Delsarte–Yudin and Cohn–Woo three-point bounds for 14 particles on the sphere S² with the inverse-cube repulsion 1/r³

N = 14 classical particles lie on the unit sphere in ℝ³, and r is the chord between two. The energy E sums 1/r³ over all 91 pairs, and E₀ is its minimum.

Bounds are rounded outwards (lower ones down, upper ones up). The percentages that pairs and triples leave or close come from the printed bounds, and shares of the slack are rounded so that they add up.

With t = x·y = 1 − r²/2, a pair has f(t) = 1/(2 − 2t)^(3/2). The zonal polynomials of S² are P₁ = t, P₂ = (3t² − 1)/2, P₃ = (5t³ − 3t)/2, P₄ = (35t⁴ − 30t² + 3)/8, P₅ = (63t⁵ − 70t³ + 15t)/8, P₆ = (231t⁶ − 315t⁴ + 105t² − 5)/16, … By the addition theorem, each structure factor S_k = 1 + (1/7) Σ_pairs P_k(t) is a sum of squares. For h = Σ c_k P_k,
E = 98 c₀ − 7 h(1) + Σ_pairs (f − h) + 7 Σ_(k≥1) c_k S_k,
so E₀ ≥ 98 c₀ − 7 h(1) if h ≤ f and c₁, c₂, … ≥ 0.

Where should h touch f? The uniform moments are ⟨t^j⟩ = 0, 1/3, 0, 1/5, 0, 1/7, … If S₁ to S_m vanished, a particle's 13 partners would have Σ t^j = 14⟨t^j⟩ − 1 = −1, 11/3, −1, 9/5, −1, 1, … up to j = m. Rule m, the Gauss or Radau quadrature for these sums, puts w partners at each root t of a polynomial. As f's derivatives are nonnegative, its Hermite interpolant there is an h ≤ f. Each has c_k ≥ 0, and proves E₀ ≥ 7 Σ w f. The last column is the rule's own 1 + Σ w P_(m+1)(t), which no real configuration can make negative. All entries are calculated from the unrounded t and w.
m | polynomial | t (w) | f(t) | lower bound | S_(m+1)
1 | 13t + 1 | −1/13 (13) | 0.3164 | 28.7 | −5.4
2 | (t + 1)(9t − 2) | −1 (3.18), 2/9 (9.82) | 0.1250, 0.5154 | 38.2 | −5.2
3 | 15t² + 3t − 4 | −0.626 (6.21), 0.426 (6.79) | 0.1705, 0.8130 | 46.03 | −2.7
4 | (t + 1)(10t² − t − 2) | −1 (1.3), −2/5 (6.17), 1/2 (5.53) | 0.1250, 0.2134, 1.000 | 49.07 | −1.5
5 | 25t³ + 15t² − 9t − 3 | −0.857 (2.58), −0.267 (5.36), 0.524 (5.05) | 0.1397, 0.2478, 1.077 | 49.906 | 1.8
At m = 6, the rule has a root outside (−1, 1). Rule 5 has S₇ = 4.8, S₈ = −0.80, S₉ = −0.64, S₁₀ = 1.2, S₁₁ = 0.39. Imposing S_k ≥ 0 up to k = 20 gives 50.014.

For an explicit h of degree 5, round the nodes to −0.9, −0.9, −0.3, −0.3, 0.5, 0.5 (doubled where h is tangent). Calculated unrounded and shown to 5 decimals, f's divided differences are
order 0: 0.135, 0.135, 0.23853, 0.23853, 1, 1
order 1: 0.10658, 0.17255, 0.27523, 0.95184, 3
order 2: 0.10996, 0.17112, 0.84577, 2.5602
order 3: 0.10194, 0.48189, 2.14304
order 4: 0.27139, 1.18654
order 5: 0.65367
h = 0.135 + 0.10658(t + 0.9) + 0.10996(t + 0.9)² + 0.10194(t + 0.9)²(t + 0.3) + 0.27139(t + 0.9)²(t + 0.3)² + 0.65367(t + 0.9)²(t + 0.3)²(t − 0.5)
= 0.34071 + 0.45385t + 0.63783t² + 1.26315t³ + 1.51337t⁴ + 0.65367t⁵
= 0.856 + 1.49188 P₁ + 1.29001 P₂ + 0.79578 P₃ + 0.34591 P₄ + 0.08301 P₅.
Here f − h = (t + 0.9)²(t + 0.3)²(t − 0.5)² f⁽⁶⁾(ξ)/720 ≥ 0, h(1) = 4.86259 and E₀ ≥ 49.84.

Could real particles follow rule 5? Call its shells A, B, C. The polynomials ℓ_a = Σ ℓ_ak P_k that are 1 on shell a and 0 on the others are 0.2375 − 0.3154 P₁ + 0.8192 P₂, 0.2478 − 0.7133 P₁ − 1.4294 P₂, 0.5147 + 1.0288 P₁ + 0.6102 P₂. Sums of their products would be uniform averages, so a pair in shell c, at t, would carry 14 Σ ℓ_ak ℓ_bk P_k(t)/n_k − ℓ_a(1)δ_bc − ℓ_b(1)δ_ac triangles with the other sides a and b, where n_k = 1, 3, 5 counts harmonics. The table uses the unrounded t and ℓ, and takes each triangle on one of its sides.
ab on c | Gram determinant | count
AA on A | −2.459 | 0.038
AB on A | −0.932 | −0.151
AC on A | 0.027 | 1.696
BB on A | 0.001 | 2.263
BC on A | 0.16 | 3.252
CC on A | −0.754 | 0.104
BB on B | 0.747 | 1.768
BC on B | 0.657 | 1.507
CC on B | 0.233 | 1.979
CC on C | 0.464 | 1.898
The count is negative for AB on A. The count is positive, although a negative determinant forbids the triangle, for AA on A and CC on A.

For three distinct particles x, y, z let u = x·y, v = x·z, p = y·z − uv and q = (1 − u²)(1 − v²). The zonal polynomials of the azimuths about x become Q₀ = 1, Q₁ = p, Q₂ = 2p² − q, Q₃ = 4p³ − 3pq, Q₄ = 8p⁴ − 8p²q + q², Q₅ = 16p⁵ − 20p³q + 5pq², … Averaged over triples, M_k[i, j] = 12⟨u^i v^j Q_k⟩ + ⟨u^(i+j) (1 − u²)^k⟩ is positive semidefinite, by the same addition theorem, and the Gram determinant requires q ≥ p². A semidefinite program adds this up to total degree D, and interval arithmetic verifies its bound.
D | moments | nearest shells t (w) with w > 0.06, uncertified | lower bound | seconds
10 | 66 | …, −0.45 (2.4), −0.36 (0.7), −0.13 (2.8), 0.43 (0.5), 0.54 (4.5) | 50.102 | 0.3
12 | 101 | …, −0.47 (1.7), −0.21 (3.6), 0.22 (0.3), 0.5 (3.1), 0.58 (1.8) | 50.303 | 1.5
14 | 146 | …, −0.4 (2.3), −0.17 (2.9), 0.33 (0.7), 0.53 (3.8), 0.61 (0.6) | 50.376 | 5.5
16 | 203 | …, −0.23 (3.5), 0.02 (0.4), 0.44 (2), 0.56 (2.9), 0.65 (0.1) | 50.4530 | 24

The best of 1000 numerical descents has, numerically, the point group D6d, 2 kinds of site (12 + 2) and the Delaunay coordinations 5 (×12), 6 (×2). Its pairs lie at t = −1 (×1), −0.893 (×12), −0.597 (×6), −0.449 (×12), −0.201 (×12), −0.198 (×12), 0.449 (×12), 0.490 (×12), 0.601 (×12), where f = 0.1250, 0.1357, 0.1751, 0.2028, 0.2685, 0.2696, 0.8637, 0.9718, 1.401 (at the unrounded t). Its verified energy gives 50.4530 ≤ E₀ ≤ 50.5330. Pairs alone leave 1.0% of the upper bound. Triples close 17.0% of that at D = 10, 55.7% at D = 12, 69.7% at D = 14 and 84.6% at D = 16, leaving 0.16%.

At D = 12 the gain over pairs (uncertified) falls to 93% without q ≥ p², 94% without M₀, under 1% without M₁, 41% without M₂, 53% without M₃ and 68% without M₄. It stays above 95% without M₅. These tests don't cover the other constraints. At D = 16, S₁ to S₉ are 0.00013, 0.0047, 0.0016, 0.0090, 0.044, 2.4, 3.1, 0.13, 0.13 in the relaxed optimum and 0, 0.010, 0, 0.013, 0, 2.5, 3.2, 0.0095, 0.10 in the trial. On the trial, the certificate's slack comes from M₁ (40%), penalized triangles (26%), M₃ (16%) and smaller terms (18%). No pair's slack can exceed the gap, so interval bounds on it show that a ground state has every r ≥ 0.6.